Bottom of the lowest band, from local energies, in a rectangular lattice with plane group p2gg

A particle in the infinite continuum has H = −∇² + V, where

V = 0.8 C₁ − 0.4 C₂
C₁ = cos x cos y
C₂ = sin 2x sin y

The coordinates are the phases bᵢ·r of the cell's reciprocal basis, so ∇² = ∂x² + 0.75∂y², with energies in units of ħ²b₁²/2m. Reciprocal vectors G = (h, j) have integer entries, and |G|² = h² + 0.75j². Bound the least energy E₀, which is measured from V's mean.

Bounds are rounded outwards (lower ones down, upper ones up). Percentages come from the printed numbers.

Term by term V ≥ −(0.8×1 + 0.4×1) = −1.2, and subdividing the cell proves V ≥ v = −0.801. To improve on E₀ ≥ −0.801, write H = (∇ + ∇S)†·(∇ + ∇S) + ε, with S real and periodic. Here ε = V + ∇²S − |∇S|² is the local energy of exp(−S). The first term is nonnegative and annihilates exp(−S), so min ε ≤ E₀ ≤ max ε (Barta).

Build S from C₁ and C₂. Each symmetrized wave C below has −∇²C = tC, so its coefficient in ∇Cᵢ·∇Cⱼ is that in CᵢCⱼ times (tᵢ + tⱼ − t)/2.

wave | t | size at most
C₁ | 1.75 | 1
C₂ | 4.75 | 1
C₃ = cos 2y | 3 | 1
C₄ = cos 2x | 4 | 1
C₅ = sin x sin 2y | 4 | 1
C₆ = cos 2x cos 2y | 7 | 1
C₇ = sin 3x sin 2y | 12 | 1
C₈ = cos 4x | 16 | 1
C₉ = cos 4x cos 2y | 19 | 1

C₁² = 1/4 + (1/4) C₃ + (1/4) C₄ + (1/4) C₆, so |∇C₁|² = 7/16 + (1/16) C₃ − (1/16) C₄ − (7/16) C₆
C₁C₂ = (1/4) C₅ + (1/4) C₇, so ∇C₁·∇C₂ = (5/16) C₅ − (11/16) C₇
C₂² = 1/4 − (1/4) C₃ − (1/4) C₈ + (1/4) C₉, so |∇C₂|² = 19/16 − (13/16) C₃ + (13/16) C₈ − (19/16) C₉

For S = s₁C₁ + s₂C₂, ε has mean −0.4375 s₁² − 1.1875 s₂², and its terms include C₁ times 0.8 − 1.75 s₁ and C₂ times −0.4 − 4.75 s₂.

The coefficients 16/35 and −8/95 would make ∇²S cancel V. Tuned for a term-by-term estimate, S = 0.45 C₁ − 0.084 C₂ gives
ε = −0.09697275 + 0.0125 C₁ − 0.001 C₂ − 0.00692325 C₃ + 0.01265625 C₄ + 0.023625 C₅ + 0.08859375 C₆ − 0.051975 C₇ − 0.005733 C₈ + 0.008379 C₉.
The waves add up to at most 0.21139 in size, so E₀ ≥ −0.3084.

Tuned for the true minimum, S = 0.38 C₁ − 0.084 C₂ gives
ε = −0.071554 + 0.135 C₁ − 0.001 C₂ − 0.003292 C₃ + 0.009025 C₄ + 0.01995 C₅ + 0.063175 C₆ − 0.04389 C₇ − 0.005733 C₈ + 0.008379 C₉.
Subdivision proves −0.1889 ≤ ε ≤ 0.136 everywhere.

Since min ε is concave in S, it can be maximized numerically, and then proved by subdivision. The listed waves join S in order of their terms' sizes in the last ε above. The shortfall is measured from the upper end of −0.0974079 ≤ E₀ ≤ −0.0974078, which Ritz's method and a Schur complement give in 448 fully symmetric functions (the ground state is positive, so it has that symmetry).

waves in S | rounded coefficients of C₁, C₂ | E₀ ≥ | relative shortfall | time
C₁ and C₂ | 0.37, −0.083 | −0.1883 | 93% | 19 ms
+ C₆, C₇ | 0.44, −0.084 | −0.1268 | 30% | 21 ms
+ C₄, C₅, C₉ | 0.44, −0.078 | −0.1117 | 15% | 40 ms
+ C₃, C₈ | 0.44, −0.082 | −0.1076 | 10% | 54 ms
+ 9 more from the previous row's ε | 0.45, −0.083 | −0.0986 | 1.2% | 0.1 s
+ 18 more from the previous row's ε | 0.45, −0.083 | −0.097440 | 0.033% | 0.4 s

Add one wave to C₁ and C₂ and optimize again, for six of the seven others. C₄ with a rounded coefficient of 0.0042 gives E₀ ≥ −0.1783 (removing 11% of the shortfall), C₅ with 0.014 gives −0.1789 (10%), C₆ with 0.0082 gives −0.1673 (23%), C₇ with −0.0056 gives −0.1779 (11%), C₈ with −0.0023 gives −0.1812 (7.8%) and C₉ with −0.00088 gives −0.1850 (3.6%).

Second-order perturbation theory gives −0.8²×(1/4)/1.75 − 0.4²×(1/4)/4.75 ≈ −0.09985, which is provably too low, by about 2.5% of |E₀|.